Raising a lower bound with T1 and T2 operators, a few at a time: one N–H σ bond and one N–O σ bond of hydroxylamine with its N–O bond stretched to 2.95 Å

Hydroxylamine (H₃NO, SMILES NO), with its N–O bond stretched from 1.43 to 2.95 Å. Bond lengths in Å: N–H3 1.02. We keep 4 electrons in 4 atom-centred combinations of RHF/6-31G* orbitals, and freeze the other 14. They are 1 = sp(N→H3), 2 = s(H3), 3 = p(N→O), 4 = p(O→N).

Let a_p and b_p remove an up and a down electron from orbital p, and E_pq = a_p†a_q + b_p†b_q. Then H = Σ h_pq E_pq + ½ Σ (pq|rs) (E_pq E_rs − δ_qr E_ps) is defined by these rounded integrals, with h_pq = h_qp and (pq|rs) = (qp|rs) = (rs|pq). Any others are set to zero. That can drop small repulsion integrals, apart from their mean field, which we add to h. With that and the rounding, this H is only a model of the active space. Energies are in millihartree.
h11 = −2048, h22 = −1477, h33 = −1734, h44 = −1175, h12 = −466, h13 = −30, h14 = 3, h23 = 6, h24 = −4, h34 = 3
(11|11) = 948, (11|22) = 529, (11|33) = 687, (11|44) = 188, (22|22) = 800, (22|33) = 398, (22|44) = 161, (33|33) = 680, (33|44) = 206, (44|44) = 736
(12|12) = 18, (13|13) = 67, (23|23) = 6, (34|34) = 3
(11|12) = 8, (11|24) = −2, (11|34) = −22, (22|12) = 38, (22|13) = −3, (22|23) = −9, (22|24) = −4, (22|34) = −4, (33|12) = −10, (33|13) = 7, (33|23) = 4, (33|34) = −18, (44|13) = 9, (44|23) = 7, (44|34) = −15
(12|34) = 2, (13|14) = −4, (13|23) = 4

E₀ is the lowest energy of this finite-basis H for 4 electrons with total spin 0. ⟨H⟩ is linear in the moments γ_pq = ⟨E_pq⟩ and Γ(pq|rs) = ⟨E_pq E_rs⟩ − δ_qr γ_ps, the spin-free one- and two-electron reduced density matrices (RDMs). As H is real, we can take the state to be real, with γ_pq = γ_qp and Γ(pq|rs) = Γ(rs|pq) = Γ(qp|sr). Minimizing ⟨H⟩ over all values of the moments that meet a chosen set of necessary conditions is a semidefinite program, and gives a lower bound (the variational 2-RDM method, or bootstrap).

Our operators are the excitations E_pq, the triplet excitations M_pq = √6 b_p†a_q, the singlet pairs S_pq = b_q a_p + b_p a_q, the triplet pairs T_pq = √6 a_q a_p, the hole pairs S† and T†, and c_p = √2 a_p and c†. The square roots only clear fractions. Averaging a state over all directions of its spin leaves γ and Γ unchanged, so we always do so, for trial states too. Then γ and Γ determine the averages of our operators' products, through ⟨a_p†a_q⟩ = γ_pq/2, ⟨a_p†b_r†b_s a_q⟩ = [2Γ(pq|rs) + Γ(ps|rq)]/6 and ⟨a_p†a_r†a_s a_q⟩ = [Γ(pq|rs) − Γ(ps|rq)]/6, and the same with a and b exchanged.

The N-representability conditions that we impose are:
- Sum rules, two for the number of electrons and one for the total spin: Σ γ_pp = 4, Σ_r Γ(pq|rr) = 3γ_pq and Σ_r Γ(pr|rq) = 0.
- The square O†O has ⟨O†O⟩ ≥ 0 for every real combination O of the operators in a chosen basis, so that their moment matrix ⟨A†B⟩ is positive semidefinite. It has a block for each type of operator, and the constant 1 counts as type E. Complete blocks give the P (S, T), Q (S†, T†) and G (E, M) conditions.

For a cubic operator O, the three-body terms cancel in the anticommutator {O†, O} = O†O + OO†, which we take as its square. So ⟨{O†, O}⟩ ≥ 0 is one more condition on the same moments (Erdahl). Cubic operators in the basis get blocks of their own, with entries ⟨{A†, B}⟩. The blocks Ec and Ma hold the products E_pq c_r (spin 1/2) and M_pq a_r (spin 3/2), and if complete they give the T2 condition. Sc and Ta hold S_pq c_r (spin 1/2) and T_pq a_r (spin 3/2), and give T1. Not all are independent, as S_pq c_r + S_qr c_p + S_rp c_q = 0. As in the T2′ condition, block Ec can also take linear operators L′ and L″, through ⟨(O + L′)†(O + L′) + (O + L″)(O + L″)†⟩ ≥ 0.

This H is small enough to diagonalize, so we do that first. To make a trial state, we take the main kets of the exact lowest state, and optimize and round their amplitudes. This trial state, which we don't normalize, gives an upper bound. In its kets, pq creates the singlet pair a_p†b_q† + a_q†b_p†, and pp creates a_p†b_p†.
ψ = 200|11 34⟩ + 198|12 34⟩ + 124|22 34⟩ + 48|11 44⟩ + 35|12 44⟩ + 24|11 33⟩ + 22|12 33⟩ + 17|22 44⟩ + 14|22 33⟩ + 13|13 24⟩ − 11|11 24⟩ + 7|14 22⟩ − 4|33 44⟩
Its energy is U ≈ −5071.775, and its correlation energy, counted from the determinant of its most occupied natural orbitals, is 202. The orbitals hold 1.20, 0.81, 0.99 and 1.01 electrons, each rounded separately. By the gap we mean U minus the lower bound, and by a gain or loss a rise or fall of the lower bound. We also use E₀ to judge our progress and decide when to stop.

We start with every linear and quadratic operator in the basis. The bound is then −5074.328.

At each step we look for single operators or small groups that would rule out the current minimizer, and shortlist them, mainly by cheap estimates that use ψ. We try each candidate by solving again, and keep the one that raises the bound most per operator. Those that we show or work through are picked afterwards: the winner, and a sample that favours large gains and violations. Choices are made before rounding, and ties or very near ties are broken arbitrarily. Gains, losses and computed bounds follow from the rounded gaps, so a very small gain or loss shows as zero. Moments, matrix entries, weights and other diagnostics are each rounded from unrounded values, so they can disagree in the last digits, or show as zero when small. Numbers are computed in floating point unless they are called proved. Proved bounds are rounded outwards, and the windows between them come from the printed numbers, as do percentages. By the minimizer we mean the optimal moments, taken near their analytic centre if they aren't unique.

The dual solution is a certificate: it writes ⟨H⟩ as the bound plus nonnegative terms, such as weighted squares. A term's slack is its value in ψ, so the slacks add up to the gap and show where the bound, or ψ, falls short. In a tight certificate, an operator's square can therefore have a large weight only if the operator nearly annihilates ψ. A certificate's split into squares isn't unique, so squares that we quote in different places can come from different splits. If a square averages to −v at the minimizer, forcing it up to zero should raise the bound by about kv²/2, where k is its stiffness. A new operator often gains more than that, since it allows other squares too. One extra solve gives the stiffness of every square: 1/k = gᵀ(∇²Φ)⁻¹g, where g is the gradient of that average with respect to the independent moments, and Φ = −μ Σ log det is the interior-point solver's barrier, summed over the blocks and scalar inequalities, at the central path's point with μ = gap/200.

Step 1. The gap is 2.553. We try 22 candidates, and show 7.
Slack in each block or other part of the certificate, leaving out any that rounds to zero: E 1.31, M 0.66, S 0.26, S† 0.24, T 0.04, T† 0.04.
Terms with most slack, taking at most one from each block: the square of E31 − 0.97 E32 − 0.87 E13 − 0.57 E23 + … with weight 28 has 1.0; the square of M22 − 0.88 M21 + 0.84 M33 − 0.69 M34 + … with weight 46 has 0.36; the square of S24 + 0.78 S13 − 0.75 S23 − 0.72 S14 + … with weight 12 has 0.22.
The off-diagonal moments that lower the minimizer's energy most, relative to ψ, are Γ(13|31) = −0.663 (−0.642 in ψ; coefficient 67 in ⟨H⟩, counting every term with this moment), Γ(11|34) = 0.403 (0.382 in ψ; coefficient −44 in ⟨H⟩), Γ(13|14) = 0.041 (0.006 in ψ; coefficient −8 in ⟨H⟩) and Γ(34|44) = 0.198 (0.189 in ψ; coefficient −30 in ⟨H⟩).
add | lowest eigenvector of the enlarged matrix | eigenvalue −v | eigenvector's square in ψ | k | kv²/2 | gain
E31c2, E32c1 | 0.8 E31c2 − 0.6 E32c1 | −0.017 | 0.0057 | 7000 | 1.0 | 0.994
M11a4, M22a4 | 0.7 M11a4 + 0.7 M22a4 | −0.0070 | 0.00057 | 56000 | 1.4 | 1.866
M11a4, M33a4 | M33a4 − 0.1 M11a4 | −0.015 | 0.0016 | 11000 | 1.2 | 1.866
M22a4, M33a4 | M33a4 + 0.08 M22a4 | −0.013 | 0.0007 | 18000 | 1.5 | 1.866
M32a3, M42a4 | 0.7 M32a3 + 0.7 M42a4 | −0.0037 | 0.0025 | 110000 | 0.75 | 0.715
S12c3, S23c1 | 0.9 S23c1 + 0.5 S12c3 | −0.0080 | 0.00054 | 45000 | 1.4 | 1.866
S13c2, S23c1 | 0.8 S13c2 − 0.6 S23c1 | −0.021 | 0.0015 | 6600 | 1.5 | 1.866
We keep M11a4 and M22a4. To see why M11a4 and M22a4 go together, note that M11a4|12 34⟩ = −M22a4|12 34⟩ and M11a4|13 24⟩ = M22a4|12 34⟩. In ψ, |12 34⟩ and |13 24⟩ have amplitudes 198 and 13, so they cancel in M11a4 + 0.93 M22a4. Its square averages to less than 0.001 in ψ, against 1.6 for M11a4 alone. The new certificate has M22a4 in the square of M11a4 + 0.93 M22a4, with weight 210.

Step 2. The gap is 0.687. We try 25 candidates, and show 9.
Slack by part: E 0.31, M 0.02, S 0.06, S† 0.25, T 0.01, Ma 0.04.
The minimizer has Γ(14|41) = −0.5461 (−0.5483 in ψ; coefficient 0 in ⟨H⟩). For A = M11a4, B = M22a4 and C = M41a4,
⟨{A†, A}⟩ = 3γ11 − 3Γ(11|11) − Γ(11|44) − 2Γ(14|41) = 1.57959
⟨{A†, B}⟩ = −Γ(11|22) − 2Γ(12|21) = −1.69567, ⟨{B†, B}⟩ = 3γ22 − 3Γ(22|22) − Γ(22|44) − 2Γ(24|42) = 1.82028
⟨{A†, C}⟩ = 3γ14 − 3Γ(11|14) − 3Γ(14|44) = −0.022, ⟨{B†, C}⟩ = −2Γ(12|24) − Γ(14|22) = −0.004, ⟨{C†, C}⟩ = 3γ44 − Γ(11|44) − 2Γ(14|41) − 3Γ(44|44) = 2.79
So O = A + 0.93B + 0.01C has ⟨{O†, O}⟩ = −0.00023, against 0.00049 in ψ.
Adding M41a4 would give the enlarged matrix the lowest eigenvalue −0.00013, whose eigenvector's square has stiffness 710000, which suggests a gain of 0.006. It gains 0.016.
Other candidates:
add | eigenvector | −v | in ψ | k | kv²/2 | gain
M12a3 | 0.7 M11a4 + 0.7 M22a4 − 0.01 M12a3 | −0.00011 | 0.000043 | 8700000 | 0.053 | 0.037
M12a4, M21a4 | 0.7 M11a4 + 0.4 M22a4 + 0.4 M12a4 + 0.4 M21a4 | −0.0089 | 0.00079 | 1000 | 0.040 | 0.031
M12a4, M21a4, M33a4 | 0.6 M33a4 − 0.5 M12a4 − 0.4 M21a4 − 0.4 M11a4 + … | −0.017 | 0.0007 | 350 | 0.051 | 0.031
M21a3 | 0.7 M11a4 + 0.7 M22a4 + 0.008 M21a3 | −0.000069 | 0.000018 | 17000000 | 0.040 | 0.025
M23a4 | 0.7 M11a4 + 0.7 M22a4 − 0.2 M23a4 | −0.000078 | 0.00015 | 49000 | <0.001 | 0.000
M42a3 | 0.7 M11a4 + 0.7 M22a4 + 0.06 M42a3 | −0.00034 | 0.00041 | 200000 | 0.012 | 0.032
M43a4 | 0.7 M11a4 + 0.6 M22a4 − 0.3 M43a4 | −0.0014 | 0.0011 | 15000 | 0.015 | 0.032
S33c4, S44c3 | 0.8 S44c3 + 0.6 S33c4 | −0.0048 | 0.0025 | 1800 | 0.021 | 0.019
We keep M12a3, which takes two electrons from s(H3) and p(N→O) and puts one into sp(N→H3).

Step 3. The gap is 0.650. We try 26 candidates, and show 10.
Terms with most slack: the square of E33 − 0.91 E11 − 0.71 E22 + 0.54 + … with weight 104 has 0.16; the square of S33† − 0.44 S44† − 0.24 S23† − 0.2 S13† + … with weight 29 has 0.11.
For A = M11a4, B = M22a4, C = M32a4 and D = M12a3,
⟨{A†, A}⟩ = 3γ11 − 3Γ(11|11) − Γ(11|44) − 2Γ(14|41) = 1.58093
⟨{A†, B}⟩ = −Γ(11|22) − 2Γ(12|21) = −1.69538, ⟨{B†, B}⟩ = 3γ22 − 3Γ(22|22) − Γ(22|44) − 2Γ(24|42) = 1.81830
⟨{A†, C}⟩ = −Γ(11|23) − 2Γ(12|31) = −0.0213, ⟨{B†, C}⟩ = 3γ23 − 3Γ(22|23) − 2Γ(23|44) − Γ(24|43) = 0.0273, ⟨{C†, C}⟩ = 3γ33 − 2Γ(22|33) + Γ(22|44) − Γ(23|32) − Γ(24|42) − 2Γ(33|44) − Γ(34|43) = 0.055
⟨{A†, D}⟩ = Γ(12|43) − Γ(13|42) = 0.475, ⟨{B†, D}⟩ = −2Γ(12|43) − Γ(13|42) = −0.495, ⟨{C†, D}⟩ = −3Γ(13|43) = −0.01, ⟨{D†, D}⟩ = 3γ11 − 2Γ(11|22) − 2Γ(11|33) − Γ(12|21) − Γ(13|31) + Γ(22|33) − Γ(23|32) = 1.32
So O = A + 0.93B − 0.1C − 0.01D has ⟨{O†, O}⟩ = −0.00028, against 0.00066 in ψ.
Adding M32a4 would give eigenvalue −0.00017 and stiffness 280000, so we expect 0.004. It gains 0.011.
Other candidates:
add | eigenvector | −v | in ψ | k | kv²/2 | gain
M12a4, M21a4 | 0.6 M11a4 + 0.5 M12a4 + 0.4 M21a4 + 0.4 M22a4 + … | −0.0081 | 0.00075 | 960 | 0.031 | 0.026
M12a4, M21a4, M33a4 | 0.6 M33a4 − 0.5 M12a4 − 0.5 M21a4 − 0.4 M11a4 + … | −0.015 | 0.0007 | 320 | 0.036 | 0.026
M13a4 | 0.7 M11a4 + 0.6 M22a4 − 0.4 M13a4 + … | −0.00043 | 0.00031 | 26000 | 0.002 | 0.007
M21a4 | 0.7 M11a4 + 0.7 M22a4 + 0.007 M21a4 + … | −0.000068 | 0.000072 | 6800000 | 0.016 | 0.018
M41a2 | M41a2 + 0.08 M11a4 + 0.07 M22a4 − 0.04 M12a3 | −0.0010 | 0.00075 | 16000 | 0.008 | 0.028
M41a3 | 0.7 M11a4 + 0.7 M22a4 − 0.04 M41a3 + … | −0.00011 | 0.00014 | 490000 | 0.003 | 0.008
M42a3 | 0.7 M11a4 + 0.7 M22a4 + 0.06 M42a3 + … | −0.00033 | 0.00032 | 200000 | 0.011 | 0.030
M43a4 | 0.7 M11a4 + 0.7 M22a4 − 0.3 M43a4 + … | −0.0011 | 0.00075 | 19000 | 0.011 | 0.030
S33c4, S44c3 | 0.8 S44c3 + 0.6 S33c4 | −0.0038 | 0.0023 | 2100 | 0.015 | 0.015
We keep M42a3, which takes two electrons from s(H3) and p(N→O) and puts one into p(O→N). The new certificate has M42a3 in the square of M11a4 + 0.93 M22a4 + 0.018 M42a3 + …, with weight 210.

Step 4. The gap is 0.620. We try 24 candidates, and show 6.
The minimizer has Γ(14|42) = −0.4945 (−0.4976 in ψ; coefficient 0 in ⟨H⟩). For A = M12a4, B = M21a4, C = M11a4 and D = M22a3,
⟨{A†, A}⟩ = 3γ11 − 2Γ(11|22) − 2Γ(11|44) − Γ(12|21) − Γ(14|41) + Γ(22|44) − Γ(24|42) = 1.2672
⟨{A†, B}⟩ = −3Γ(12|12) = −1.1484, ⟨{B†, B}⟩ = 3γ22 − 2Γ(11|22) + Γ(11|44) − Γ(12|21) − Γ(14|41) − 2Γ(22|44) − Γ(24|42) = 1.3189
⟨{A†, C}⟩ = −3Γ(11|12) + Γ(12|44) − Γ(14|42) = −0.3154, ⟨{B†, C}⟩ = 3γ12 − 3Γ(11|12) − 2Γ(12|44) − Γ(14|42) = −0.3575, ⟨{C†, C}⟩ = 3γ11 − 3Γ(11|11) − Γ(11|44) − 2Γ(14|41) = 1.581
⟨{A†, D}⟩ = −2Γ(12|34) − Γ(14|32) = −0.381, ⟨{B†, D}⟩ = Γ(12|43) − Γ(13|42) = 0.475, ⟨{C†, D}⟩ = 0, ⟨{D†, D}⟩ = 3γ22 − 3Γ(22|22) − Γ(22|33) − 2Γ(23|32) = 1.58
So O = A + B + 0.42C − 0.06D has ⟨{O†, O}⟩ = −0.0026, against 0.0040 in ψ.
Adding M12a4, M21a4 and M22a3 would give eigenvalue −0.010 and stiffness 930, so we expect 0.047. They gain 0.062, and separately they gain 0.006, 0.019 and 0.006.
Other candidates:
add | eigenvector | −v | in ψ | k | kv²/2 | gain
M12a4, M21a4, M33a4 | 0.6 M33a4 − 0.5 M12a4 − 0.5 M21a4 − 0.4 M11a4 + … | −0.015 | 0.0007 | 320 | 0.036 | 0.027
M21a3, M22a3, M43a4 | 0.7 M43a4 − 0.5 M12a3 − 0.5 M21a3 + 0.2 M22a3 + … | −0.013 | 0.0018 | 420 | 0.035 | 0.054
M41a2 | M41a2 + 0.08 M11a4 + 0.06 M22a4 − 0.04 M12a3 + … | −0.0013 | 0.00073 | 16000 | 0.014 | 0.036
M43a4 | 0.7 M11a4 + 0.7 M22a4 − 0.3 M43a4 − 0.03 M42a3 + … | −0.00079 | 0.00048 | 18000 | 0.006 | 0.018
S13c4, S33c1, S33c2 | 0.8 S33c2 + 0.6 S33c1 + 0.3 S13c4 | −0.0085 | 0.0025 | 710 | 0.026 | 0.022
We keep M41a2, which takes two electrons from sp(N→H3) and s(H3) and puts one into p(O→N).

Step 5. The gap is 0.584. We try 25 candidates, and show 10.
For A = M41a2, B = M41a3, C = M42a3 and D = M12a3,
⟨{A†, A}⟩ = 3γ44 + Γ(11|22) − 2Γ(11|44) − Γ(12|21) − Γ(14|41) − 2Γ(22|44) − Γ(24|42) = 0.00114
⟨{A†, B}⟩ = Γ(11|23) − Γ(12|31) − 2Γ(23|44) − Γ(24|43) = 0.0060, ⟨{B†, B}⟩ = 3γ44 + Γ(11|33) − 2Γ(11|44) − Γ(13|31) − Γ(14|41) − 2Γ(33|44) − Γ(34|43) = 0.055
⟨{A†, C}⟩ = Γ(12|23) − Γ(13|22) + 2Γ(13|44) + Γ(14|43) = 0.0006, ⟨{B†, C}⟩ = Γ(12|33) − 2Γ(12|44) − Γ(13|32) − Γ(14|42) = −0.042, ⟨{C†, C}⟩ = 3γ44 + Γ(22|33) − 2Γ(22|44) − Γ(23|32) − Γ(24|42) − 2Γ(33|44) − Γ(34|43) = 0.11
⟨{A†, D}⟩ = 3Γ(13|14) = 0.034, ⟨{B†, D}⟩ = −3Γ(12|14) = 0.003, ⟨{C†, D}⟩ = 3γ14 − Γ(12|24) − Γ(13|34) − 2Γ(14|22) − 2Γ(14|33) = 0.01, ⟨{D†, D}⟩ = 3γ11 − 2Γ(11|22) − 2Γ(11|33) − Γ(12|21) − Γ(13|31) + Γ(22|33) − Γ(23|32) = 1.32
So O = A − 0.16B − 0.06C − 0.02D has ⟨{O†, O}⟩ = −0.00064, against 0.0014 in ψ.
Adding M41a3 would give eigenvalue −0.00072 and stiffness 10000, so we expect 0.003. It gains 0.007.
Other candidates:
add | eigenvector | −v | in ψ | k | kv²/2 | gain
M11a3, M21a3, M43a4 | 0.8 M43a4 − 0.4 M12a3 − 0.4 M21a3 − 0.2 M11a3 + … | −0.010 | 0.0012 | 820 | 0.041 | 0.070
M12a4, M21a4 | 0.6 M11a4 + 0.4 M12a4 + 0.4 M21a4 + 0.4 M22a4 + … | −0.0072 | 0.00068 | 1100 | 0.029 | 0.029
M12a4, M21a4, M33a4 | 0.6 M33a4 − 0.5 M12a4 − 0.5 M21a4 − 0.4 M11a4 + … | −0.013 | 0.0007 | 340 | 0.029 | 0.029
M21a3, M22a3, M43a4 | 0.7 M43a4 − 0.5 M12a3 − 0.5 M21a3 + 0.2 M22a3 + … | −0.014 | 0.0017 | 420 | 0.041 | 0.070
M31a2 | 0.7 M41a2 − 0.6 M31a2 + 0.2 M11a4 + 0.2 M22a4 + … | −0.0038 | 0.0015 | 4000 | 0.029 | 0.032
M31a4, M32a4 | 0.7 M32a4 + 0.4 M42a3 − 0.3 M11a4 − 0.3 M22a4 + … | −0.0038 | 0.0010 | 3700 | 0.027 | 0.022
M32a4 | 0.7 M11a4 + 0.7 M22a4 − 0.2 M32a4 − 0.2 M41a2 + … | −0.00041 | 0.00056 | 27000 | 0.002 | 0.004
M43a4 | 0.6 M41a2 − 0.5 M11a4 − 0.5 M22a4 + 0.4 M43a4 + … | −0.0021 | 0.0011 | 4100 | 0.009 | 0.036
S33c4, S44c3 | 0.8 S44c3 + 0.6 S33c4 | −0.0034 | 0.0025 | 2400 | 0.014 | 0.016
We keep M43a4, which takes two electrons from p(N→O) and p(O→N) and puts one into p(O→N).

Step 6. The gap is 0.548. We try 24 candidates, and show 7.
Gains from some candidates: M11a3, M12a4 and M21a4 → 0.062; M11a3 and M21a3 → 0.034; M12a4 and M21a4 → 0.035; M12a4, M21a4 and M33a4 → 0.035; M13a4 → 0.005; M21a3 and M22a3 → 0.034; M32a4 → 0.013.
A larger group can help where its members can't. So when progress is slow, we may also add many of a block's operators at once, and repeatedly drop those that the certificate needs least. Of the groups along the way that are small enough for one step (never over 14) and keep over 15% of the gain that the pruning starts with, we take the one that gains most per operator. Blocks that are hardly violated or lack fewer than four operators are left out. A dash means that the operators added gain too little to be worth pruning, or that pruning left no such group. In block Ec the pruning starts from only 64 of the missing operators.
block | lowest eigenvalue if complete | missing operators | gain from all | group left by pruning | its gain | per operator
Ec | −0.014 | 72 | 0.503 | – | – | –
Ma | −0.020 | 18 | 0.345 | M12a4, M21a4, M22a3, M31a3, M32a3, M32a4, M41a4 | 0.262 | 0.037
Sc | −0.023 | 24 | 0.345 | S11c2, S11c4, S13c2, S14c2, S22c3, S22c4, S23c1, S24c1, S33c1, S33c2, S34c1, S44c1, S44c2 | 0.284 | 0.022
We keep M12a4, M21a4, M22a3, M31a3, M32a3, M32a4 and M41a4.

Step 7. The gap is 0.286. We try 14 candidates, and show 10.
Slack by part: E 0.082, M 0.015, S 0.028, S† 0.096, Ma 0.065.
Terms with most slack: the square of S44† + 0.62 S33† + 0.24 S34† + 0.19 S11† + … with weight 78 has 0.08; the square of E33 − 0.76 E22 − 0.5 E12 − 0.58 + … with weight 32 has 0.05; the square of M21a4 + 0.99 M12a4 − 0.69 M43a4 + 0.3 M11a4 + … with weight 51 has 0.037.
For A = S44c1, B = S44c2 and C = S24c3,
⟨{A†, A}⟩ = 8 − 4γ11 − 8γ44 + 4Γ(11|44) + 4Γ(44|44) = 0.1321
⟨{A†, B}⟩ = −4γ12 + 4Γ(12|44) = 0.0536, ⟨{B†, B}⟩ = 8 − 4γ22 − 8γ44 + 4Γ(22|44) + 4Γ(44|44) = 0.0755
⟨{A†, C}⟩ = 2Γ(13|42) = −0.2820, ⟨{B†, C}⟩ = 2γ34 + 2Γ(23|42) − 2Γ(34|44) = 0.0093, ⟨{C†, C}⟩ = 4 − 2γ22 − 2γ33 − 2γ44 + Γ(22|33) + 2Γ(22|44) + 2Γ(24|42) + Γ(33|44) = 0.863
So O = A − 0.7B + 0.33C has ⟨{O†, O}⟩ = −0.0024, against 0.0024 in ψ.
Adding S24c3, S44c1 and S44c2 would give eigenvalue −0.0016 and stiffness 820, so we expect 0.001. They gain 0.001.
Other candidates:
add | eigenvector | −v | in ψ | k | kv²/2 | gain
M11a2 | 0.9 M43a4 + 0.3 M11a2 − 0.2 M21a4 − 0.2 M12a4 + … | −0.00039 | 0.00015 | 80000 | 0.006 | 0.020
M13a4 | 0.7 M13a4 + 0.5 M21a4 + 0.4 M12a4 + 0.2 M11a4 + … | −0.00081 | 0.00015 | 16000 | 0.005 | 0.006
M21a3 | 0.6 M41a2 − 0.5 M12a3 − 0.5 M21a3 − 0.3 M32a4 + … | −0.0030 | 0.00020 | 1600 | 0.007 | 0.028
M23a4 | 0.7 M23a4 + 0.5 M43a4 + 0.3 M32a4 − 0.2 M12a4 + … | −0.00035 | 0.00012 | 54000 | 0.003 | 0.007
M31a2 | 0.7 M31a2 − 0.4 M12a4 − 0.4 M21a4 − 0.3 M42a3 + … | −0.0029 | 0.00011 | 1500 | 0.006 | 0.026
M31a4 | 0.6 M32a4 − 0.6 M31a4 − 0.4 M43a4 + 0.3 M42a3 + … | −0.0042 | 0.00039 | 1900 | 0.017 | 0.027
M41a3 | 0.7 M42a3 + 0.6 M41a3 + 0.4 M32a4 − 0.2 M43a4 + … | −0.0039 | 0.00060 | 1300 | 0.010 | 0.021
S33c1, S33c2, S44c2 | 0.7 S44c2 − 0.6 S33c2 − 0.4 S33c1 | −0.0025 | 0.0017 | 1800 | 0.006 | 0.005
S33c2, S44c1, S44c2 | 0.8 S44c2 − 0.5 S33c2 − 0.3 S44c1 | −0.0023 | 0.0023 | 1700 | 0.004 | 0.005
We keep M21a3, which takes two electrons from sp(N→H3) and p(N→O) and puts one into s(H3). Note that (M21a3)†|22 34⟩ = −(M12a3)†|11 34⟩. These kets have amplitudes 124 and 200 in ψ, so they cancel in the adjoint of M21a3 + 0.62 M12a3. Its square averages to 0.35 in ψ, against 1.3 for M21a3 alone. The new certificate has M21a3 in the square of M12a3 + M21a3 − 0.42 M11a4 − 0.1 M21a4 + …, with weight 62, and its cross terms with M21a3 supply −12 of the coefficient −44 of Γ(11|34) in ⟨H⟩.

Step 8. The gap is 0.258. We try 15 candidates, and show 7.
(a) The minimizer has Γ(23|32) = −0.3389 (−0.3405 in ψ; coefficient 6 in ⟨H⟩). For A = M32a4, B = M42a3 and C = M31a4,
⟨{A†, A}⟩ = 3γ33 − 2Γ(22|33) + Γ(22|44) − Γ(23|32) − Γ(24|42) − 2Γ(33|44) − Γ(34|43) = 0.0573
⟨{A†, B}⟩ = −3Γ(34|34) = −0.0659, ⟨{B†, B}⟩ = 3γ44 + Γ(22|33) − 2Γ(22|44) − Γ(23|32) − Γ(24|42) − 2Γ(33|44) − Γ(34|43) = 0.0987
⟨{A†, C}⟩ = −2Γ(12|33) + Γ(12|44) − Γ(13|32) − Γ(14|42) = 0.0412, ⟨{B†, C}⟩ = 0, ⟨{C†, C}⟩ = 3γ33 − 2Γ(11|33) + Γ(11|44) − Γ(13|31) − Γ(14|41) − 2Γ(33|44) − Γ(34|43) = 0.101
So O = A + 0.7B − 0.4C has ⟨{O†, O}⟩ = −0.0034, against 0.0014 in ψ.
Adding M31a4 would give eigenvalue −0.0036 and stiffness 1400, so we expect 0.009. It gains 0.023.
(b) The minimizer has Γ(23|32) = −0.3389 (−0.3405 in ψ; coefficient 6 in ⟨H⟩). For A = M42a3, B = M41a3, C = M32a4 and D = M41a4,
⟨{A†, A}⟩ = 3γ44 + Γ(22|33) − 2Γ(22|44) − Γ(23|32) − Γ(24|42) − 2Γ(33|44) − Γ(34|43) = 0.0987
⟨{A†, B}⟩ = Γ(12|33) − 2Γ(12|44) − Γ(13|32) − Γ(14|42) = −0.0396, ⟨{B†, B}⟩ = 3γ44 + Γ(11|33) − 2Γ(11|44) − Γ(13|31) − Γ(14|41) − 2Γ(33|44) − Γ(34|43) = 0.0566
⟨{A†, C}⟩ = −3Γ(34|34) = −0.0659, ⟨{B†, C}⟩ = 0, ⟨{C†, C}⟩ = 3γ33 − 2Γ(22|33) + Γ(22|44) − Γ(23|32) − Γ(24|42) − 2Γ(33|44) − Γ(34|43) = 0.057
⟨{A†, D}⟩ = Γ(12|43) − Γ(13|42) = 0.446, ⟨{B†, D}⟩ = Γ(11|34) − Γ(13|41) − 3Γ(34|44) = 0.010, ⟨{C†, D}⟩ = −2Γ(12|34) − Γ(14|32) = −0.380, ⟨{D†, D}⟩ = 3γ44 − Γ(11|44) − 2Γ(14|41) − 3Γ(44|44) = 2.80
So O = A + 0.7B + 0.5C − 0.1D has ⟨{O†, O}⟩ = −0.0053, against 0.0016 in ψ.
Adding M41a3 would give eigenvalue −0.0039 and stiffness 1400, so we expect 0.011. It gains 0.026.
Gains from other candidates: M13a4 → 0.010; M23a4 → 0.008; M42a4 → 0.013; S33c1, S33c2 and S44c1 → 0.008; S33c2, S44c1 and S44c2 → 0.003.
We keep M41a3, which takes two electrons from sp(N→H3) and p(N→O) and puts one into p(O→N).

Step 9. The gap is 0.232. We try 8 candidates, and show 6.
add | eigenvector | −v | in ψ | k | kv²/2 | gain
M11a2 | 0.6 M11a2 + 0.5 M43a4 − 0.5 M42a3 + 0.3 M41a3 + … | −0.00074 | 0.000086 | 24000 | 0.007 | 0.021
M13a4 | 0.7 M13a4 + 0.4 M21a4 + 0.4 M12a4 − 0.3 M22a4 + … | −0.00069 | 0.00014 | 54000 | 0.013 | 0.015
M23a4 | 0.7 M23a4 + 0.3 M43a4 − 0.2 M42a3 − 0.2 M21a4 + … | −0.00042 | 0.00016 | 47000 | 0.004 | 0.008
M31a2 | 0.7 M31a2 − 0.4 M12a3 − 0.3 M21a3 − 0.3 M41a4 + … | −0.00082 | 0.00010 | 18000 | 0.006 | 0.014
M31a4 | 0.6 M31a4 + 0.3 M12a4 − 0.3 M43a4 + 0.3 M41a4 + … | −0.00082 | 0.00019 | 25000 | 0.008 | 0.014
M42a4 | 0.5 M43a4 + 0.5 M32a3 + 0.4 M42a4 − 0.4 M42a3 + … | −0.00053 | 0.000056 | 57000 | 0.008 | 0.021
We keep M11a2, which takes two electrons from sp(N→H3) and s(H3) and puts one into sp(N→H3). The new certificate has M11a2 in the square of M43a4 + 0.29 M22a4 + 0.28 M11a2 + 0.24 M11a4 + …, with weight 81.

Step 10. The gap is 0.211. We try 12 candidates, and show 6.
Terms with most slack: the square of S44† + 0.65 S33† + 0.24 S34† + 0.17 S11† + … with weight 73 has 0.08; the square of E11 − 0.79 E12 + 0.58 E33 − 1.06 + … with weight 139 has 0.039; the square of M21a4 + 0.97 M12a4 − 0.68 M22a4 + 0.47 M41a2 + … with weight 32 has 0.026.
add | eigenvector | −v | in ψ | k | kv²/2 | gain
M31a2 | 0.7 M31a2 + 0.4 M42a3 − 0.3 M11a2 + 0.2 M32a4 + … | −0.00054 | 0.000093 | 19000 | 0.003 | 0.005
M13a4 | 0.7 M13a4 − 0.5 M22a4 − 0.4 M11a4 + 0.3 M21a4 + … | −0.00049 | 0.00010 | 52000 | 0.006 | 0.005
M13a4, M31a4, M33a4 | 0.5 M13a4 + 0.5 M33a4 + 0.4 M31a4 − 0.3 M22a4 + … | −0.0010 | 0.00011 | 13000 | 0.007 | 0.006
M23a4 | 0.7 M23a4 − 0.4 M12a3 − 0.4 M21a3 + 0.3 M43a4 + … | −0.00030 | 0.00014 | 90000 | 0.004 | 0.004
M31a4 | 0.5 M31a4 − 0.4 M43a4 + 0.4 M41a3 − 0.3 M22a4 + … | −0.00051 | 0.000088 | 33000 | 0.004 | 0.004
S11c2, S13c2, S23c1 | 0.7 S13c2 − 0.6 S23c1 + 0.4 S11c2 | −0.000029 | 0.00051 | 37000 | <0.001 | 0.000
We keep M31a2, which takes two electrons from sp(N→H3) and s(H3) and puts one into p(N→O).

With 17 operators added, the bound is −5071.981 and the gap is 0.206. We stop here, after trying two more steps and undoing them, because they gain little per operator. The first one's best candidate, M13a4, would gain only 0.002. Adding many operators at once and pruning them gives no better small group.

To judge what completing one block would gain, we can add up kv²/2 over the negative eigenvectors that it would have at the last minimizer:
block | lowest eigenvalue | Σ kv²/2 | gain
Ec | −0.0053 | 0.14 | 0.161
Ma | −0.00016 | 0.001 | 0.003
Sc | −0.00019 | 0.001 | 0.003
Ta | 0 | 0 | 0.000
Completing every cubic block would leave a gap of 0.045.

To see which of the first 9 choices still matter, we take each out of the final basis in turn:
operators | gain when added | loss if removed now
M11a4, M22a4 | 1.866 | 0.083
M12a3 | 0.037 | 0.005
M42a3 | 0.030 | 0.143
M41a2 | 0.036 | 0.031
M43a4 | 0.036 | 0.011
M12a4, M21a4, M22a3, M31a3, M32a3, M32a4, M41a4 | 0.262 | 0.281
M21a3 | 0.028 | 0.005
M41a3 | 0.026 | 0.031
M11a2 | 0.021 | 0.012

The sum-of-squares certificate for the conditions that we chose, rounded to rational numbers and verified in exact arithmetic, proves E₀ ≥ −5071.981. These are some of its main squares:
weight | operator | slack
138 | S12† + 0.75 S11† + 0.49 S22† + 0.06 S33† + … | 0.013
127 | S12 − 0.74 S22 − 0.49 S11 + 0.06 S13 + … | 0.006
106 | M11a4 + 0.91 M22a4 − 0.82 M41a2 + 0.2 M43a4 + … | 0.009
81 | M43a4 − 0.31 M21a4 − 0.29 M12a4 + 0.25 M41a2 + … | 0.010
37 | M42a3 + 0.97 M32a4 + 0.42 M31a3 + 0.4 M41a4 + … | 0.004
28 | M21a4 + 0.96 M12a4 − 0.54 M21a3 − 0.46 M12a3 + … | 0.025
The operator S12 − 0.8 S11 takes an electron from the antibonding combination of s(H3) and sp(N→H3), φ2 − 0.8φ1 (where φ_p is orbital p), which holds only 0.02 electrons. So its square averages to only 0.032 in ψ, against 1.1 for S12 alone.
Note that M41a4|11 34⟩ = −M31a3|11 34⟩. So this ket of ψ is annihilated by M41a4 + M31a3. Its square averages to 0.010 in ψ, against 2.8 for M41a4 alone.
Note that M12a4|22 34⟩ = −M21a4|11 34⟩. These kets have amplitudes 124 and 200 in ψ, so they cancel in M12a4 + 0.62 M21a4. Its square averages to 0.35 in ψ, against 1.3 for M12a4 alone.

With the trial state, we have proved −5071.981 ≤ E₀ ≤ −5071.775, a window of 0.206, or 0.10% of ψ's correlation energy. Our earlier diagonalization gave E₀ ≈ −5071.820, so the lower bound is off by 0.161 and the upper by 0.045.